Can HeH₂³⁺ as an evenly spaced chain hold together at any size?

Nuclei 1–3, of charges 1, 2, 1, are fixed on the z axis at 0, a and 2a. An electron in ℝ³, at distances r₁, r₂, r₃ from them, has H = −½Δ − 1/r₁ − 2/r₂ − 1/r₃ in atomic units. Does its ground energy E(a), plus the nuclear repulsion, ever fall below He⁺'s −2? If the charges are multiplied by t, below which t* does some size fall under the scaled atom's −2t²?

Bounds are rounded outwards (lower ones down, upper ones up), with coefficients of −1/a² rounded up and sizes after "up to" rounded down. The gap comes from the printed bounds.

The point group D∞h makes the sites within {1,3} equivalent. The repulsion is u/a with u = 4/1 + 1/2 = 4.5. So HeH₂³⁺ can be bound only where B = a(−2 − E) exceeds u.

Large a. For any vector field F, ‖∇ψ + Fψ‖² ≥ 0 shows that E is above the least value of W = potential + ½div F − ½F². Take F radial, of size Z(1 − r²/(0.5a)²), within 0.5a of each nucleus Z, and zero elsewhere. There the other charges Z′, at distances xa, attract by at most Φ/a + Gr/a², with Φ = Σ Z′/x and G = Σ Z′/(x(x − 0.5)). So W ≥ −Z²/2 − Φ/a − Gr/a² + (Z²r²/2 − 2Zr)/(0.5a)². Minimizing over r leaves −Z²/2 − Φ/a − (2 + 0.25G/Z)²/(0.5a²). Outside, W is harmonic, and it jumps up on leaving a sphere, so it is no lower. With exact distances and Φ and G rounded up, E is above the least of these:
site 1: Φ = 2/1 + 1/2 ≈ 2.5 and G = 2/(1×0.5) + 1/(2×1.5) ≈ 4.34, giving −0.5 − 2.5/a − 19.1/a²;
site 2: Φ = 2/1 ≈ 2 and G = 2/(1×0.5) ≈ 4, giving −2 − 2/a − 12.5/a².

Small a. E rises with a (Lieb–Simon) from the united atom's −8, so B ≤ u up to a = 4.5/6 ≥ 0.75. Birman–Schwinger floors carry that on. They keep 6 shells of Sturmians a site, and overstate the attraction by giving all later shells the next one's strength, 1/7:
E(0.75) ≥ −4.49 covers a ≤ 4.5/2.49, so up to 1.8.
E(1.8) ≥ −3.16 covers a ≤ 4.5/1.16, so up to 3.8.
E(3.8) ≥ −2.68 covers a ≤ 4.5/0.68, so up to 6.6.
From 6.6 on, the large-a formula gives B ≤ 3.9 ≤ 4.5. So no size of this HeH₂³⁺ is bound. With 1, 2, 3 and 4 shells the steps only get to 1.7, 2.8, 3.9 and 5. It takes 3 steps with 6 shells (50 ms) and 3 steps with 8 shells (60 ms).

Charges times t, at size a/t, have t² times the energy and t³ times the repulsion, so t* = sup B/u. (Below it the cluster beats one atom and bare nuclei, though it may still break up in other ways.) The floors below use 20 shells, or where starred Neumann bracketing with a sphere around each nucleus. Between rows E rises, and a²E lies above its chord, being a minimum of functions linear in a. That gives a ceiling on B throughout the stretch from the row before. The last column, from Gaussians, is uncertified.
a | E ≥ | B ≤ | B ≤, throughout | B ≈
0.25 | −6.490 | 1.13 | 1.50 | 1.12
0.5 | −5.251 | 1.63 | 1.63 | 1.63
0.75 | −4.476 | 1.86 | 1.86 | 1.86
1 | −3.961 | 1.97 | 1.97 | 1.96
1.25 | −3.602 | 2.01 | 2.02 | 2.00
1.5 | −3.344 | 2.02 | 2.04 | 2.01
2 | −3.009 | 2.02 | 2.09 | 2.01
2.5 | −2.806 | 2.02 | 2.08 | 2.01
3 | −2.673 | 2.02 | 2.07 | 2.00
4 | −2.509 | 2.04 | 2.18 | 2.00
5 | −2.413 | 2.07 | 2.17 | 2.00
6 | −2.351 | 2.11 | 2.18 | 2.00
7.5 | −2.292 | 2.19 | 2.33 | 2.00
10 | −2.238 | 2.38 | 2.66 | 2.00
12.5 | −2.213 | 2.67 | 2.83 | 2.00
15 | −2.175* | 2.63 | 2.88 | 2.00
Beyond 15, the large-a formula gives B ≤ 2.84. At a = 1.5 a Sturmian trial function has E ≤ −3.34, so B reaches 2.01. The ceiling 2.88 comes from 12.5 ≤ a ≤ 15, where B is really about 2.00, so most of the slack there is in the floors. So 2.01/4.5 ≤ t* ≤ 2.88/4.5, or t* is in [0.446, 0.640], a gap of 43% of the lower end.